Which importance score picks the best cubic operators

Example 1: AlN at 1.48 Å (triplet), in 6-31G*

AlN, with its nuclei 1.48 Å apart along z. We keep 8 electrons in 26 localized ROHF/6-31G* orbitals of the triplet, and freeze 12 core electrons. Filled in Hartree–Fock: 1 = s(Al), 2 = σ(Al–N), 3 = πx(Al–N). Half filled: 4 = py(N), 5 = pz(N). Empty: 6 = py(Al), 7 = σ*(Al–N), 8 = πx*(Al–N). Outer (empty, and beyond the valence shells): 9–17 = s, px, py, pz, dxy, dyz, dz², dxz, dx²−y² on Al; 18–26 = s, px, py, pz, dxy, dyz, dz², dxz, dx²−y² on N.

H is the Hamiltonian in these orbitals, defined by its integrals rounded to doubles, and E₀ is its lowest triplet energy, in this finite basis and not the continuum. Energies are in millihartree, measured from the Hartree–Fock energy, rounded to −296.17149 hartree. Hartree–Fock means the solution that our iterations reach, which need not be the lowest. Bounds are proved, rounding errors included, and other numbers are only computed. The bounds are rounded outwards, and the windows between them come from the printed numbers. A solve can stop short of its optimum, usually by under 0.1 millihartree, so two solves of the same program can differ slightly.

A lower bound L comes from a semidefinite program that writes H − L as a sum of squares, plus terms that vanish at this electron number and spin. The P, Q and G conditions supply the squares O†O in which O is a sum of terms a_p a_q (P), of terms a†_p a†_q (Q), or of terms a†_p a_q and a constant (G). The T2′ condition supplies (C + u)†(C + u) + (C + v)(C + v)†, whose three-body parts cancel. Here C is a sum of cubic terms a†_p a_q a_r, and u and v are sums of single annihilators. We take the state with S_z = S, and use the terms of T2′ that change S_z by ½. The dual program minimizes the energy over one- and two-electron density matrices that give the vanishing terms a zero mean and no allowed square a negative one. No real state need have these relaxed density matrices. A square's mean is a quadratic form in its coefficients, so each condition says that this form's matrix has no negative eigenvalue. To write it, we normal-order the terms with respect to Hartree–Fock, and count distinct products of spin-orbital operators as orthonormal.

An upper bound comes from a trial state, for which we try two or more choices of orbitals and starting point, suggested by a rough solve with T2′, and keep the most promising. Apart from the bound, we compute the state's second-order perturbation correction, from a random sample of its terms if there are too many to sum.

A selected-CI trial state of about 1 million determinants in natural orbitals gives E₀ ≤ −196.9, and second-order perturbation theory would lower its energy by 0.13. P, Q and G give E₀ ≥ −252.2, so the window between the bounds is 55.3 wide.

The whole T2′ matrix has rows for 26³ = 17576 index triples pqr. It gives E₀ ≥ −200.4, a window of 3.5. We now start from no triples, and add them in batches. In each round every score below proposes the remaining triples that it ranks highest, we solve with each proposal, and we keep the one that gains most. The batches' sizes are drawn at random, first as 2% to 4% of all triples and then as 45% to 90% of those that we have, and rounded to one figure. We stop once we have 97% of the whole matrix's gain, or when the next batch, before rounding, would take us past 70% of its triples. The triples pqr and prq go together, with the larger of their scores. We work out the scores with energies in hartree, and add 10⁻⁷ d_p d_q d_r to break ties. Here d_p is how far the trial state's occupation of p lies from Hartree–Fock's, plus 1 if p is half filled.
- median change: the median of d_p, d_q and d_r.
- product: d_p d_q d_r.
- occupied indices: how many of p, q and r are occupied in Hartree–Fock.
- occupied annihilators: how many of q and r are occupied in Hartree–Fock.
- exchange: the exchange integral (pq|qp) times d_r.
- amplitudes: the sum over s of the squared first-order amplitude (pq|sr)/(|f_p − f_q| + |f_s − f_r|), with f the diagonal of the spin-averaged Fock matrix, when q and r are occupied and p and s empty or the reverse.
- weighted eigenvectors: the triple's diagonal element in the whole T2′ matrix at the present relaxed density matrices, times its squared coefficient in the ten lowest eigenvectors, each weighted by the size of its eigenvalue, and averaged over pqr and prq.

In order of the orbitals, d = 0.255, 0.040, 0.103, 1.026, 1.166, 0.054, 0.024, 0.093, 0.008, 0.003, 0.002, 0.005, 0.003, 0.004, 0.004, 0.005, 0.002, 0.005, 0.010, 0.005, 0.008, 0.005, 0.005, 0.005, 0.005, 0.005.

Before trying a change, we find the lowest and the fifth-lowest eigenvalue of the enlarged T2′ matrix at the present relaxed density matrices, in thousandths. A negative eigenvalue is a violation, and any above −0.05 is shown as 0. For each proposal we also give its two highest triples, and its commonest patterns. A pattern such as e†ff says that p is an empty valence orbital and q and r are filled, and h is half filled, and o is outer.

Round 1, with a batch of at most 600 triples.
score | highest triples | patterns | lowest eigenvalue | fifth
median change | (5,5,5) (4,5,5) | h†ho 24%, f†ho 12%, h†fo 12% | −11.3 | −4.2
product | (5,5,5) (4,5,5) | h†ho 24%, o†hh 12% | −21.0 | −12.1
occupied indices | (5,5,5) (4,5,5) | h†ho 24%, o†hh 12% | −16.2 | −10.9
occupied annihilators | (5,5,5) (4,5,5) | o†fh 36%, o†ff 19%, o†hh 12% | −14.7 | −8.7
exchange | (24,24,5) (23,23,5) | o†ho 24%, o†fo 10% | −8.5 | −5.6
amplitudes | (6,4,4) (6,1,1) | o†fh 18%, h†oo 15%, f†eo 14% | −3.7 | −1.3
weighted eigenvectors | (1,1,1) (1,6,6) | f†ho 7.7%, f†eo 7.7%, f†oo 7.7% | −34.1 | −20.6
Gains (here and below, from the unrounded bounds), largest first: occupied annihilators 11.1, weighted eigenvectors 10.4, occupied indices 2.8, amplitudes 2.4, product 2.3, exchange 1.7, median change 0.80.
The best proposal makes 600 triples and gives E₀ ≥ −241.1, a window of 44.2.

Round 2, with a batch of at most 400 triples.
score | highest triples | patterns | lowest eigenvalue | fifth
median change | (5,8,5) (5,6,5) | h†ho 36%, f†ho 18%, h†fo 18% | −7.5 | −4.6
product | (5,8,5) (4,8,5) | h†ho 36%, f†ho 12%, h†fo 12% | −10.8 | −8.0
occupied indices | (5,8,5) (4,8,5) | h†ho 36%, f†ho 18%, h†fo 18% | −10.0 | −7.0
occupied annihilators | (11,2,1) (18,3,2) | h†ho 36%, o†ff 12% | −10.8 | −8.0
exchange | (24,24,5) (23,23,5) | o†ho 30%, o†fo 16%, f†ho 12% | −7.3 | −4.3
amplitudes | (1,6,6) (4,6,6) | h†oo 24%, f†eo 23%, f†oo 20% | −7.1 | −3.4
weighted eigenvectors | (1,6,6) (1,8,8) | f†oo 14%, f†ho 12%, f†eo 11% | −22.9 | −13.8
Gains, largest first: occupied annihilators 14.8, amplitudes 10.3, weighted eigenvectors 10.0, product 4.0, exchange 3.9, occupied indices 3.6, median change 3.0.
The best proposal makes 1000 triples and gives E₀ ≥ −226.3, a window of 29.4.

Round 3, with a batch of at most 700 triples.
score | highest triples | patterns | lowest eigenvalue | fifth
median change | (1,16,4) (4,16,1) | f†fo 21%, f†ho 15%, h†fo 15% | −9.5 | −2.8
product | (5,8,8) (4,8,8) | f†ho 17%, h†fo 17%, h†eo 16% | −8.0 | −4.3
occupied indices | (1,16,4) (4,16,1) | f†fo 42%, f†ho 26%, h†fo 26% | −9.3 | −3.4
occupied annihilators | (7,6,4) (6,8,1) | f†ho 22%, h†fo 22%, e†ho 19% | −8.6 | −4.0
exchange | (24,24,5) (23,23,5) | o†ho 45%, f†ho 11%, o†fo 11% | −5.9 | −3.7
amplitudes | (1,6,6) (4,6,6) | f†oo 28%, h†oo 27%, f†eo 24% | −9.4 | −5.1
weighted eigenvectors | (1,6,6) (1,8,8) | f†eo 17%, f†oo 15%, h†oo 10% | −18.8 | −9.5
Gains, largest first: weighted eigenvectors 10.0, exchange 6.1, occupied annihilators 6.0, product 5.3, median change 4.9, occupied indices 4.1, amplitudes 4.0.
The best proposal makes 1700 triples and gives E₀ ≥ −216.3, a window of 19.4.

Round 4, with a batch of at most 1000 triples.
score | highest triples | patterns | lowest eigenvalue | fifth
median change | (1,16,4) (4,16,1) | o†he 14%, e†ho 14%, f†fo 11% | −1.9 | −1.2
product | (5,8,6) (4,8,7) | o†he 20%, e†ho 19%, h†fo 16% | −1.8 | −1.3
occupied indices | (1,16,4) (4,16,1) | f†fo 26%, h†fo 16%, o†he 16% | −1.6 | −1.3
occupied annihilators | (6,8,1) (8,6,1) | o†he 21%, e†ho 21%, h†fo 16% | −1.9 | −1.5
exchange | (24,24,5) (23,23,5) | o†ho 49%, o†he 11%, e†ho 11% | −2.7 | −1.8
amplitudes | (3,9,8) (4,20,12) | f†oo 46%, h†oo 33%, f†eo 11% | −2.6 | −1.0
weighted eigenvectors | (6,13,3) (6,20,1) | f†oo 15%, e†oo 15% | −4.4 | −2.7
Gains, largest first: exchange 6.0, weighted eigenvectors 5.9, occupied annihilators 4.2, median change 3.9, product 3.7, occupied indices 3.6, amplitudes 1.8.
The best proposal makes 2700 triples and gives E₀ ≥ −210.4, a window of 13.5.

Round 5, with a batch of at most 2000 triples.
score | highest triples | patterns | lowest eigenvalue | fifth
median change | (4,16,1) (1,20,4) | e†fo 15%, o†fe 14%, e†eo 12% | −2.1 | −1.5
product | (5,8,6) (4,8,7) | o†ho 20%, h†oo 14% | −1.6 | −1.1
occupied indices | (4,16,1) (1,20,4) | o†ho 21%, h†oo 15%, f†fo 12% | −1.6 | −1.1
occupied annihilators | (6,8,1) (8,6,1) | o†ho 40%, e†fo 12%, o†fe 12% | −1.9 | −1.2
exchange | (20,14,5) (3,23,4) | o†ho 24%, o†fo 20%, o†oo 13% | −2.2 | −1.2
amplitudes | (3,9,8) (4,20,12) | f†oo 33%, h†oo 22% | −1.6 | −0.9
weighted eigenvectors | (6,20,7) (6,13,3) | f†oo 15%, e†oo 14%, h†oo 11% | −4.1 | −2.0
Gains, largest first: weighted eigenvectors 6.7, median change 5.7, exchange 5.6, occupied annihilators 4.9, product 4.1, occupied indices 4.1, amplitudes 2.6.
The best proposal makes 4699 triples and gives E₀ ≥ −203.7, a window of 6.8.

Round 6, with a batch of at most 3000 triples.
score | highest triples | patterns | lowest eigenvalue | fifth
median change | (4,16,1) (4,12,1) | o†eo 18%, o†fo 17% | −0.6 | −0.4
product | (4,8,7) (4,16,1) | o†ho 26%, o†fo 17%, h†oo 12% | −0.6 | −0.4
occupied indices | (4,16,1) (4,12,1) | o†fo 27%, o†ho 26%, h†oo 12% | −0.6 | −0.4
occupied annihilators | (4,16,1) (4,12,1) | o†fo 54%, o†ho 26% | −0.6 | −0.6
exchange | (20,14,5) (9,17,5) | o†fo 24%, o†ho 21%, o†oo 19% | −0.6 | −0.5
amplitudes | (5,20,7) (5,15,8) | o†ho 26%, f†oo 13%, o†fo 13% | −0.5 | −0.4
weighted eigenvectors | (26,22,3) (22,26,3) | o†fo 25%, o†oo 19% | −1.2 | −0.7
Gains, largest first: weighted eigenvectors 2.1, exchange 2.0, occupied annihilators 1.9, median change 1.5, occupied indices 1.5, product 1.4, amplitudes 1.4.
The best proposal makes 7699 triples and gives E₀ ≥ −201.5, a window of 4.6.

So 44% of the triples gain 50.7 of the possible 51.8, or 98%.

Example 2: BeN at 1.80 Å (doublet), in 6-31+G

The definitions and methods carry over from above, with every symbol now referring to this example.

BeN, with its nuclei 1.80 Å apart along z. We keep 7 electrons in 24 localized ROHF/6-31+G orbitals of the doublet, and freeze 4 core electrons. Filled in Hartree–Fock: 1 = σ(Be–N), 2 = πx(Be–N), 3 = s(N). Half filled: 4 = py(N). Empty: 5 = py(Be), 6 = pz(Be), 7 = σ*(Be–N), 8 = πx*(Be–N). Outer (empty, and beyond the valence shells): 9–16 = s, s′, px, py, pz, px′, py′, pz′ on Be; 17–24 = s, s′, px, py, pz, px′, py′, pz′ on N.

H is the Hamiltonian in these orbitals, defined by its integrals rounded to doubles, and E₀ is its lowest doublet energy, in this finite basis and not the continuum. Energies are in millihartree, measured from the Hartree–Fock energy, rounded to −68.85358 hartree.

A selected-CI trial state of about 200,000 determinants in natural orbitals gives E₀ ≤ −188.9, and second-order perturbation theory would lower its energy by less than 0.01. P, Q and G give E₀ ≥ −224.9, so the window between the bounds is 36.0 wide.

The whole T2′ matrix has rows for 24³ = 13824 index triples pqr. It gives E₀ ≥ −191.4, a window of 2.5. We now start from no triples, and add them in batches. Here d_p is how far the trial state's occupation of p lies from Hartree–Fock's, plus 1 if p is half filled, and Γ_ps,qr = Σ_στ ⟨a†_pσ a†_sτ a_rτ a_qσ⟩ is the two-electron density matrix.
- least change: the least of d_p, d_q and d_r.
- discrepancy: the sum over s of the squared difference between the present relaxed Γ_ps,qr and the trial state's.

In order of the orbitals, d = 0.238, 1.027, 0.047, 1.010, 0.011, 0.581, 0.637, 0.027, 0.005, 0.004, 0.000, 0.000, 0.006, 0.000, 0.000, 0.000, 0.014, 0.004, 0.008, 0.007, 0.014, 0.001, 0.000, 0.001.

Round 1, with a batch of at most 300 triples.
score | highest triples | patterns | lowest eigenvalue | fifth
least change | (2,2,2) (2,4,2) | f†fe 16%, e†fe 13% | −27.7 | −11.0
median change | (2,2,2) (2,4,2) | f†fo 11%, f†ho 11%, h†fo 11% | −2.4 | 0
product | (2,2,2) (2,4,2) | e†fe 11% | −21.2 | −8.1
occupied annihilators | (2,2,2) (2,4,2) | o†ff 28%, o†fh 25%, e†ff 12% | −7.7 | −4.6
amplitudes | (7,1,1) (1,7,7) | f†eo 19%, f†oo 16%, o†ff 13% | −2.0 | −0.6
discrepancy | (3,6,3) (3,7,3) | f†fe 15%, e†fe 12%, f†fo 10% | −32.7 | −11.8
weighted eigenvectors | (1,7,7) (2,7,2) | f†fe 13%, e†fe 11% | −40.8 | −17.9
Gains (here and below, from the unrounded bounds), largest first: weighted eigenvectors 9.9, discrepancy 5.8, least change 4.6, occupied annihilators 1.9, product 1.8, amplitudes 0.39, median change 0.00.
The best proposal makes 299 triples and gives E₀ ≥ −215.0, a window of 26.1.

Round 2, with a batch of at most 200 triples.
score | highest triples | patterns | lowest eigenvalue | fifth
least change | (4,2,2) (2,4,4) | e†fe 12% | −7.1 | −4.6
median change | (4,2,2) (7,2,2) | f†ho 15%, h†fo 15%, o†fh 13% | −3.5 | −0.8
product | (4,2,2) (2,4,4) | h†fe 8.0% | −6.2 | −3.8
occupied annihilators | (4,2,2) (2,4,4) | o†ff 32%, o†fh 32% | −4.3 | −3.1
amplitudes | (4,5,5) (2,8,8) | f†eo 23%, f†oo 20%, o†ff 14% | −4.2 | −2.8
discrepancy | (3,6,3) (3,4,3) | e†fo 19%, o†fe 17%, f†fo 15% | −7.9 | −5.0
weighted eigenvectors | (2,17,2) (3,4,4) | f†eo 15%, e†fe 13%, e†eo 12% | −10.9 | −7.6
Gains, largest first: weighted eigenvectors 6.7, discrepancy 5.0, amplitudes 3.6, least change 3.2, occupied annihilators 3.0, product 2.3, median change 1.2.
The best proposal makes 499 triples and gives E₀ ≥ −208.2, a window of 19.3.

Round 3, with a batch of at most 400 triples.
score | highest triples | patterns | lowest eigenvalue | fifth
least change | (2,4,4) (2,7,4) | e†fo 8.5% | −3.2 | −2.3
median change | (21,2,2) (17,2,2) | f†ho 8.0%, h†fo 8.0% | −2.4 | −1.3
product | (2,4,4) (2,7,4) | e†fo 8.5% | −2.9 | −1.4
occupied annihilators | (2,4,4) (7,4,2) | o†ff 32%, o†fh 21% | −3.1 | −2.0
amplitudes | (4,5,5) (2,8,8) | f†oo 25%, f†eo 25%, o†ff 15% | −2.7 | −1.8
discrepancy | (3,5,3) (3,8,3) | e†fo 15%, o†fe 15%, f†fo 14% | −3.5 | −2.8
weighted eigenvectors | (2,4,4) (21,7,2) | o†fe 17%, e†eo 11%, f†eo 10% | −4.7 | −3.6
Gains, largest first: weighted eigenvectors 7.1, discrepancy 6.7, occupied annihilators 4.7, amplitudes 4.0, least change 3.5, product 2.7, median change 1.9.
The best proposal makes 898 triples and gives E₀ ≥ −201.2, a window of 12.3.

Round 4, with a batch of at most 400 triples.
score | highest triples | patterns | lowest eigenvalue | fifth
least change | (2,7,4) (4,7,2) | e†eo 8.0% | −1.6 | −1.1
median change | (21,2,2) (5,2,2) | f†ho 7.5%, f†eo 7.5%, h†fo 7.5% | −1.0 | −0.6
product | (2,7,4) (4,7,2) | f†eo 7.0%, h†fo 7.0%, h†eo 7.0% | −1.0 | −0.7
occupied annihilators | (7,4,2) (6,4,2) | o†ff 26%, o†fh 20% | −1.5 | −1.0
amplitudes | (4,5,5) (2,8,8) | f†oo 30%, f†eo 23%, o†ff 12% | −1.5 | −0.9
discrepancy | (3,17,3) (3,21,3) | e†fo 16%, f†fo 15%, o†ff 11% | −1.7 | −1.2
weighted eigenvectors | (17,4,4) (7,17,2) | e†fo 12% | −2.8 | −2.0
Gains, largest first: weighted eigenvectors 4.4, discrepancy 3.5, occupied annihilators 2.8, amplitudes 2.6, least change 1.6, product 1.2, median change 1.1.
The best proposal makes 1298 triples and gives E₀ ≥ −196.8, a window of 7.9.

Round 5, with a batch of at most 1000 triples.
score | highest triples | patterns | lowest eigenvalue | fifth
least change | (2,7,4) (4,7,2) | o†eo 12% | −1.1 | −0.8
median change | (21,2,2) (9,2,2) | f†fo 15% | −0.9 | −0.5
product | (2,7,4) (4,7,2) | e†eo 9.2% | −1.0 | −0.5
occupied annihilators | (7,4,2) (6,4,2) | f†fo 11%, e†fo 11%, o†fo 11% | −1.2 | −0.6
amplitudes | (4,20,5) (2,20,8) | f†oo 48%, f†eo 19%, h†oo 16% | −0.7 | −0.4
discrepancy | (3,21,3) (3,13,3) | f†oo 25%, f†eo 11%, f†fo 10% | −1.1 | −0.7
weighted eigenvectors | (2,22,2) (5,6,3) | e†eo 11% | −1.7 | −1.2
Gains, largest first: weighted eigenvectors 3.6, discrepancy 2.8, occupied annihilators 2.5, product 1.9, median change 1.8, least change 1.6, amplitudes 1.6.
The best proposal makes 2298 triples and gives E₀ ≥ −193.2, a window of 4.3.

Round 6, with a batch of at most 1000 triples.
score | highest triples | patterns | lowest eigenvalue | fifth
least change | (2,4,3) (3,4,2) | o†eo 16%, o†oo 12%, o†fo 10% | −0.2 | −0.1
median change | (10,2,2) (12,2,2) | f†fo 14%, f†eo 10% | −0.2 | −0.1
product | (2,4,3) (3,4,2) | o†eo 9.4% | −0.2 | −0.2
occupied annihilators | (2,4,3) (3,4,2) | o†fo 22%, o†ho 13%, e†fo 10% | −0.3 | −0.2
amplitudes | (4,23,20) (3,20,18) | f†oo 50%, h†oo 16%, f†eo 15% | −0.2 | −0.1
discrepancy | (3,21,3) (3,13,3) | f†oo 32%, e†oo 12%, f†eo 10% | −0.4 | −0.2
weighted eigenvectors | (7,18,3) (7,24,3) | o†fo 22%, o†eo 14%, e†oo 10% | −0.6 | −0.4
Gains, largest first: weighted eigenvectors 1.2, discrepancy 0.70, occupied annihilators 0.57, least change 0.43, product 0.42, median change 0.35, amplitudes 0.24.
The best proposal makes 3297 triples and gives E₀ ≥ −192.0, a window of 3.1.

So 24% of the triples gain 32.9 of the possible 33.5, or 98%.

Example 3: BeN at 2.95 Å (doublet), in 6-31G

The definitions and methods carry over from above, with every symbol now referring to this example.

BeN, with its nuclei 2.95 Å apart along z. We keep 7 electrons in 16 localized ROHF/6-31G orbitals of the doublet, and freeze 4 core electrons. Filled in Hartree–Fock: 1 = s(Be), 2 = s(N), 3 = px(N). Half filled: 4 = py(N). Empty: 5 = py(Be), 6 = px(Be), 7 = pz(Be), 8 = pz(N). Outer (empty, and beyond the valence shells): 9–12 = s, px, py, pz on Be; 13–16 = s, px, py, pz on N.

H is the Hamiltonian in these orbitals, defined by its integrals rounded to doubles, and E₀ is its lowest doublet energy, in this finite basis and not the continuum. Energies are in millihartree, measured from the Hartree–Fock energy, rounded to −68.81198 hartree.

A selected-CI trial state of about 67,000 determinants in localized orbitals gives E₀ ≤ −137.6, and second-order perturbation theory would lower its energy by less than 0.01. P, Q and G give E₀ ≥ −173.7, so the window between the bounds is 36.1 wide.

The whole T2′ matrix has rows for 16³ = 4096 index triples pqr. It gives E₀ ≥ −141.8, a window of 4.2. We now start from no triples, and add them in batches. Where two tries are the same up to symmetry, we may solve just one. Here d_p is how far the trial state's occupation of p lies from Hartree–Fock's, plus 1 if p is half filled, and Γ_ps,qr = Σ_στ ⟨a†_pσ a†_sτ a_rτ a_qσ⟩ is the two-electron density matrix.
- least change: the least of d_p, d_q and d_r.
- occupied indices: how many of p, q and r are occupied in Hartree–Fock.
- relaxed Γ: the sum of Γ_ps,qr² over s in the present relaxed density matrices, for p and s different from q and r.
- random: a random number.

In order of the orbitals, d = 0.635, 0.018, 1.007, 1.007, 0.018, 0.018, 0.632, 0.959, 0.003, 0.000, 0.000, 0.002, 0.011, 0.008, 0.007, 0.010.

Round 1, with a batch of at most 100 triples.
score | highest triples | patterns | lowest eigenvalue | fifth
least change | (3,3,3) (3,4,3) | f†fe 14% | −23.2 | −8.0
product | (3,3,3) (3,4,3) | f†fe 12% | −9.6 | −7.9
occupied indices | (3,3,3) (3,4,3) | f†ff 27%, f†fh 18% | −1.8 | −0.9
relaxed Γ | (7,1,1) (1,7,7) | e†ff 16%, f†ee 14%, f†oo 10% | −1.3 | −0.1
weighted eigenvectors | (1,1,1) (8,8,1) | f†fe 18%, e†fe 18% | −64.3 | −24.6
random | (15,16,5) (15,8,7) | e†eo 18%, o†eo 12%, o†oo 12% | 0 | 0
Gains (here and below, from the unrounded bounds), largest first: weighted eigenvectors 4.0, least change 1.0, relaxed Γ 0.14, product 0.13, occupied indices 0.09, random 0.02.
The best proposal makes 99 triples and gives E₀ ≥ −169.7, a window of 32.1.

Round 2, with a batch of at most 50 triples.
score | highest triples | patterns | lowest eigenvalue | fifth
least change | (3,3,3) (3,4,3) | f†fh 12%, h†fe 12% | −1.8 | −0.4
product | (3,3,3) (3,4,3) | f†fh 12%, h†fe 12% | −1.8 | −0.4
occupied indices | (3,3,3) (3,4,3) | f†ff 36%, f†fh 32%, h†ff 18% | −6.7 | −3.0
relaxed Γ | (1,8,5) (8,3,1) | f†oo 16%, f†ee 12%, e†ff 12% | −9.0 | −3.8
weighted eigenvectors | (1,5,1) (1,6,1) | e†ee 24%, f†fe 12%, e†fe 12% | −21.9 | −9.6
random | (1,12,2) (4,15,10) | o†oo 18%, f†fo 12%, o†eo 12% | −0.1 | 0
Gains, largest first: weighted eigenvectors 3.3, relaxed Γ 1.6, occupied indices 1.1, least change 0.03, product 0.03, random 0.01.
The best proposal makes 149 triples and gives E₀ ≥ −166.4, a window of 28.8.

Round 3, with a batch of at most 100 triples.
score | highest triples | patterns | lowest eigenvalue | fifth
least change | (4,3,3) (3,4,4) | f†fe 16%, f†fh 12%, h†fe 12% | −4.4 | −1.8
product | (4,3,3) (3,4,4) | h†fe 14%, f†he 12%, e†fh 10% | −6.0 | −1.6
occupied indices | (4,3,3) (3,4,4) | f†ff 16%, f†fh 14%, h†fe 14% | −5.5 | −4.2
relaxed Γ | (1,8,5) (1,8,6) | f†oo 13% | −8.9 | −5.5
weighted eigenvectors | (8,16,8) (14,8,3) | e†eo 12%, f†fo 10%, e†he 10% | −12.6 | −8.4
random | (9,15,15) (1,12,7) | o†fo 14%, o†oo 14% | −5.1 | −0.4
Gains, largest first: weighted eigenvectors 5.9, relaxed Γ 5.1, occupied indices 2.4, random 1.5, least change 0.42, product 0.36.
The best proposal makes 249 triples and gives E₀ ≥ −160.5, a window of 22.9.

Round 4, with a batch of at most 200 triples.
score | highest triples | patterns | lowest eigenvalue | fifth
least change | (4,3,3) (3,4,4) | f†fe 16%, e†fe 14%, f†ee 10% | −7.6 | −3.9
product | (4,3,3) (3,4,4) | e†fe 12% | −6.3 | −3.3
occupied indices | (4,3,3) (3,4,4) | f†fo 10% | −7.1 | −3.4
relaxed Γ | (1,8,6) (1,8,5) | f†eo 15% | −5.6 | −4.2
weighted eigenvectors | (1,3,3) (3,1,1) | e†fe 11%, e†eo 10% | −10.9 | −7.3
random | (5,11,2) (16,11,4) | o†eo 15%, o†oo 14%, o†fo 13% | −1.3 | −0.6
Gains, largest first: weighted eigenvectors 8.4, relaxed Γ 6.0, least change 2.1, occupied indices 2.0, random 0.88, product 0.87.
The best proposal makes 448 triples and gives E₀ ≥ −152.1, a window of 14.5.

Round 5, with a batch of at most 200 triples.
score | highest triples | patterns | lowest eigenvalue | fifth
least change | (3,8,4) (4,8,3) | e†fe 15%, f†fe 11%, f†ee 11% | −2.6 | −0.7
product | (3,8,4) (4,8,3) | h†fe 7.0%, e†fe 7.0% | −2.1 | −0.5
occupied indices | (1,4,3) (3,4,1) | f†fo 13%, f†ho 11%, h†fo 11% | −0.8 | −0.5
relaxed Γ | (1,8,5) (1,8,6) | f†eo 17%, f†oo 13%, o†fe 11% | −3.0 | −2.2
weighted eigenvectors | (13,2,2) (16,8,2) | f†eo 12% | −3.7 | −3.1
random | (3,14,8) (7,11,5) | o†oo 15%, o†eo 13% | −0.8 | −0.4
Gains, largest first: weighted eigenvectors 5.2, relaxed Γ 4.0, product 0.78, least change 0.70, occupied indices 0.69, random 0.65.
The best proposal makes 648 triples and gives E₀ ≥ −146.9, a window of 9.3.

Round 6, with a batch of at most 600 triples.
score | highest triples | patterns | lowest eigenvalue | fifth
least change | (3,8,4) (4,8,3) | e†eo 8.0% | −1.6 | −1.0
product | (3,8,4) (4,8,3) | f†eo 7.7%, e†fo 7.7% | −1.4 | −0.8
occupied indices | (1,4,3) (3,4,1) | f†fo 17% | −1.4 | −0.9
relaxed Γ | (1,8,6) (13,2,1) | f†eo 14%, f†oo 14%, e†oo 11% | −2.1 | −1.1
weighted eigenvectors | (3,5,4) (6,3,3) | e†fo 10%, o†fe 10% | −2.4 | −1.6
random | (13,16,7) (7,11,3) | o†oo 14%, o†eo 13%, o†fo 10% | −0.8 | −0.6
Gains, largest first: weighted eigenvectors 3.6, relaxed Γ 2.7, occupied indices 2.0, least change 1.9, product 1.5, random 1.3.
The best proposal makes 1248 triples and gives E₀ ≥ −143.4, a window of 5.8.

Round 7, with a batch of at most 900 triples.
score | highest triples | patterns | lowest eigenvalue | fifth
least change | (2,4,3) (3,4,2) | o†eo 10% | −0.5 | −0.3
product | (2,4,3) (3,4,2) | e†eo 9.1% | −0.5 | −0.3
occupied indices | (2,4,3) (3,4,2) | o†fo 12% | −0.5 | −0.3
relaxed Γ | (5,7,7) (1,12,9) | e†oo 13%, f†oo 12%, o†fo 10% | −0.6 | −0.4
weighted eigenvectors | (12,8,2) (8,13,2) | o†eo 13%, o†fo 11% | −0.7 | −0.5
random | (12,16,12) (8,13,5) | o†eo 18%, o†oo 17%, o†fo 14% | −0.3 | −0.2
Gains, largest first: weighted eigenvectors 1.3, relaxed Γ 1.1, product 0.81, occupied indices 0.77, least change 0.74, random 0.65.
The best proposal makes 2147 triples and gives E₀ ≥ −142.1, a window of 4.5.

So 52% of the triples gain 31.6 of the possible 31.9, or 99%.